Ground-state phase diagram of the Ising model on the body-centred tetragonal lattice

The infinite body-centred tetragonal lattice consists of the integer points (x, y, z) with all three coordinates even or all odd, with metric R² = x² + y² + 3z². Each site has a spin σ = ±1, and H = Σ J σᵢσⱼ, counting each pair once, with couplings labelled by symmetry class.

class | R² | example | pairs per site
1 | 4 | (0,0,0) to (2,0,0) | 2
2 | 5 | (0,0,0) to (1,1,1) | 4
3 | 8 | (0,0,0) to (2,2,0) | 2
6 | 16 | (0,0,0) to (2,0,2), Δz = ±2 | 4

Bound the ground-state energy per site, E₀, for all real J₁, J₂, J₃ and J₆.

With spatial averages C = ⟨σᵢσⱼ⟩, the energy per site is E = 2J₁C₁ + 4J₂C₂ + 2J₃C₃ + 4J₆C₆. An inequality that holds in every state of a small cluster can be averaged over all the cluster's symmetry images. That makes it a linear constraint on these moments in any configuration, periodic or not. Below, a, b, c, … are the values on a cluster's sites, in order, and brackets give the classes of their pairs.

On the right triangle a (0,0,0), b (2,0,0), c (0,2,0) [ab, ac in class 1; bc in 3], ⟨(b+c−a)²⟩ = 3 − 4C₁ + 2C₃ ≥ 1, as the sum is odd, so L₁ = 1 − 2C₁ + C₃ ≥ 0.
On the triangle a (0,0,0), b (1,1,1), c (2,0,2) [ab, bc in 2; ac in 6], (a−b+c)² ≥ 1 gives L₂ = 1 − 2C₂ + C₆ ≥ 0.
On (0,0,0), (2,2,0), (1,1,1) [ac, bc in 2; ab in 3], (a+b−c)² ≥ 1 gives L₃ = 1 − 2C₂ + C₃ ≥ 0.
On (2,0,0), (0,2,0), (0,0,2) [ab in 3; ac, bc in 6], (a+b−c)² ≥ 1 gives L₄ = 1 + C₃ − 2C₆ ≥ 0.
On the sites of L₂, (a+b+c)² ≥ 1 gives L₅ = 1 + 2C₂ + C₆ ≥ 0.
On the sites of L₃, (a+b+c)² ≥ 1 gives L₆ = 1 + 2C₂ + C₃ ≥ 0.
On (0,0,0), (2,0,0), (1,1,1) [ab in 1; ac, bc in 2], (a+b−c)² ≥ 1 gives L₇ = 1 + C₁ − 2C₂ ≥ 0.
On the sites of L₇, (a+b+c)² ≥ 1 gives L₈ = 1 + C₁ + 2C₂ ≥ 0.
On a (0,0,0), b (2,2,0), c (1,1,1), d (2,0,2), e (0,2,2) [ac, bc, cd, ce in 2; ab, de in 3; ad, ae, bd, be in 6], ⟨(a+b−c+d+e)²⟩ = 5 − 8C₂ + 4C₃ + 8C₆ ≥ 1, so L₉ = 1 − 2C₂ + C₃ + 2C₆ ≥ 0.
On the sites of L₉, ⟨(a+b+c+d+e)²⟩ = 5 + 8C₂ + 4C₃ + 8C₆ ≥ 1, so L₁₀ = 1 + 2C₂ + C₃ + 2C₆ ≥ 0.
On a (0,0,0), b (2,0,0), c (0,2,0), d (2,2,0), e (1,1,1) [ab, ac, bd, cd in 1; ae, be, ce, de in 2; ad, bc in 3], ⟨(a+b+c+d−e)²⟩ = 5 + 8C₁ − 8C₂ + 4C₃ ≥ 1, so L₁₁ = 1 + 2C₁ − 2C₂ + C₃ ≥ 0.
On the sites of L₁₁, ⟨(a+b+c+d+e)²⟩ = 5 + 8C₁ + 8C₂ + 4C₃ ≥ 1, so L₁₂ = 1 + 2C₁ + 2C₂ + C₃ ≥ 0.
On a (0,0,0), b (2,0,0), c (0,2,0), d (1,−1,1), e (−1,1,1), f (1,1,1), g (0,0,2), add these lines, whose means follow the arrows:
  ab + ac + df + ef → 4C₁
  −(ad + ae + bf + cf + dg + eg) − 2af → −8C₂
  bc + de → 2C₃
  −(bg + cg) → −2C₆
Over 2⁷ states the least sum is −4, so L₁₃ = 2 + 2C₁ − 4C₂ + C₃ − C₆ ≥ 0.
On the sites of L₁₃, add:
  ab + ac + df + ef → 4C₁
  2af + ad + ae + bf + cf + dg + eg → 8C₂
  bc + de → 2C₃
  −(bg + cg) → −2C₆
Over 2⁷ states the least sum is −4, so L₁₄ = 2 + 2C₁ + 4C₂ + C₃ − C₆ ≥ 0.

These, with the obvious 1 − C₃ ≥ 0, enclose a polytope with 12 vertices. As E is linear, its least value at a vertex bounds E₀ from below.

vertex | k with Lₖ = 0 | C₁ | C₂ | C₃ | C₆ | E
I | 1, 2, 3, 4, 7, 13 | 1 | 1 | 1 | 1 | 2J₁ + 4J₂ + 2J₃ + 4J₆
II | 1, 4, 5, 6, 8, 14 | 1 | −1 | 1 | 1 | 2J₁ − 4J₂ + 2J₃ + 4J₆
III | 1, 3, 4, 6, 9, 10, 11, 12 | 0 | 0 | −1 | 0 | −2J₃
IV | 2, 5, 7, 8, 9, 10, 11, 12 | −1 | 0 | 1 | −1 | 2J₃ − 2J₁ − 4J₆
V | 1, 2, 5, 9, 10 | 1 | 0 | 1 | −1 | 2J₁ + 2J₃ − 4J₆
VI | 1, 2, 3, 9 | 1/2 | 1/2 | 0 | 0 | J₁ + 2J₂
VII | 1, 5, 6, 10 | 1/2 | −1/2 | 0 | 0 | J₁ − 2J₂
VIII | 2, 3, 7, 9, 11, 13 | 0 | 1/2 | 0 | 0 | 2J₂
IX | 5, 6, 8, 10, 12, 14 | 0 | −1/2 | 0 | 0 | −2J₂
X | 4, 7, 8, 11, 12, 13, 14 | −1 | 0 | 1 | 1 | 2J₃ + 4J₆ − 2J₁
XI | 4, 6, 12, 14 | 0 | −1/3 | −1/3 | 1/3 | (4J₆ − 4J₂ − 2J₃)/3
XII | 3, 4, 11, 13 | 0 | 1/3 | −1/3 | 1/3 | (4J₂ − 2J₃ + 4J₆)/3

Periodic structures realize these:
I: σ = +1 everywhere.
II: σ = −1 only where x ≡ 0 mod 2 (2-site cell).
III: σ = −1 only where x − z ≡ 0 mod 4 (2-site cell).
IV: σ = −1 only where x − y ≡ 0 mod 4 (2-site cell).
V: σ = −1 only where z ≡ 0, 1 mod 4 (4-site cell).
VI: σ = −1 only where x − z ≡ 0, 2 mod 8 (4-site cell).
VII: σ = −1 only where 3x − z ≡ 0, 2 mod 8 (4-site cell).
VIII: σ = −1 only where x − y ≡ 0, 2 mod 8 (4-site cell).
IX: σ = −1 only where 3x − y ≡ 0, 2 mod 8 (4-site cell).
X: σ = −1 only where x + y + z ≡ 0, 1 mod 4 (4-site cell).
XI: σ = −1 only where 3x + 2y + 3z ≡ 0, 2, 8 mod 12 (6-site cell).
XII: σ = −1 only at (0,0,0), (0,4,0), (1,−1,1), (0,0,2), (1,−1,3), (1,1,3), with periods (4,0,0), (2,0,2), (0,6,0) (12-site cell).

As all 12 are realized, the bound is always exact. A realized vertex is a ground state wherever no adjacent vertex (in brackets) is lower, for example:
X: J₁ + J₂ ≥ 0 (I), J₁ ≥ J₂ (II), J₁ ≥ 2J₃ + 2J₆ (III), J₆ ≤ 0 (IV), J₁ + J₂ ≥ J₃ + 2J₆ (VIII), J₁ ≥ J₂ + J₃ + 2J₆ (IX), 3J₁ ≥ 2J₂ + 4J₃ + 4J₆ (XI), 3J₁ + 2J₂ ≥ 4J₃ + 4J₆ (XII).
XI: 3J₁ + 4J₃ + 4J₆ ≥ 4J₂ (II), J₂ ≥ J₃ + J₆ (III), J₃ ≥ J₂ + 2J₆ (IX), 2J₂ + 4J₃ + 4J₆ ≥ 3J₁ (X).
XII: 3J₁ + 4J₂ + 4J₃ + 4J₆ ≥ 0 (I), J₂ + J₃ + J₆ ≤ 0 (III), J₂ + J₃ ≥ 2J₆ (VIII), 4J₃ + 4J₆ ≥ 3J₁ + 2J₂ (X).

The last table starts from the box in which each moment has its own range, and admits the Lₖ by cluster size. It counts the region's vertices and those that a structure realizes. The searches whose results were kept took 2 s.

inequalities | vertices | realized | relative volume
none | 16 | 2 | 9.22
up to 3 sites | 9 | 6 | 1.34
up to 5 sites | 12 | 10 | 1.01
up to 7 sites | 12 | 12 | 1.00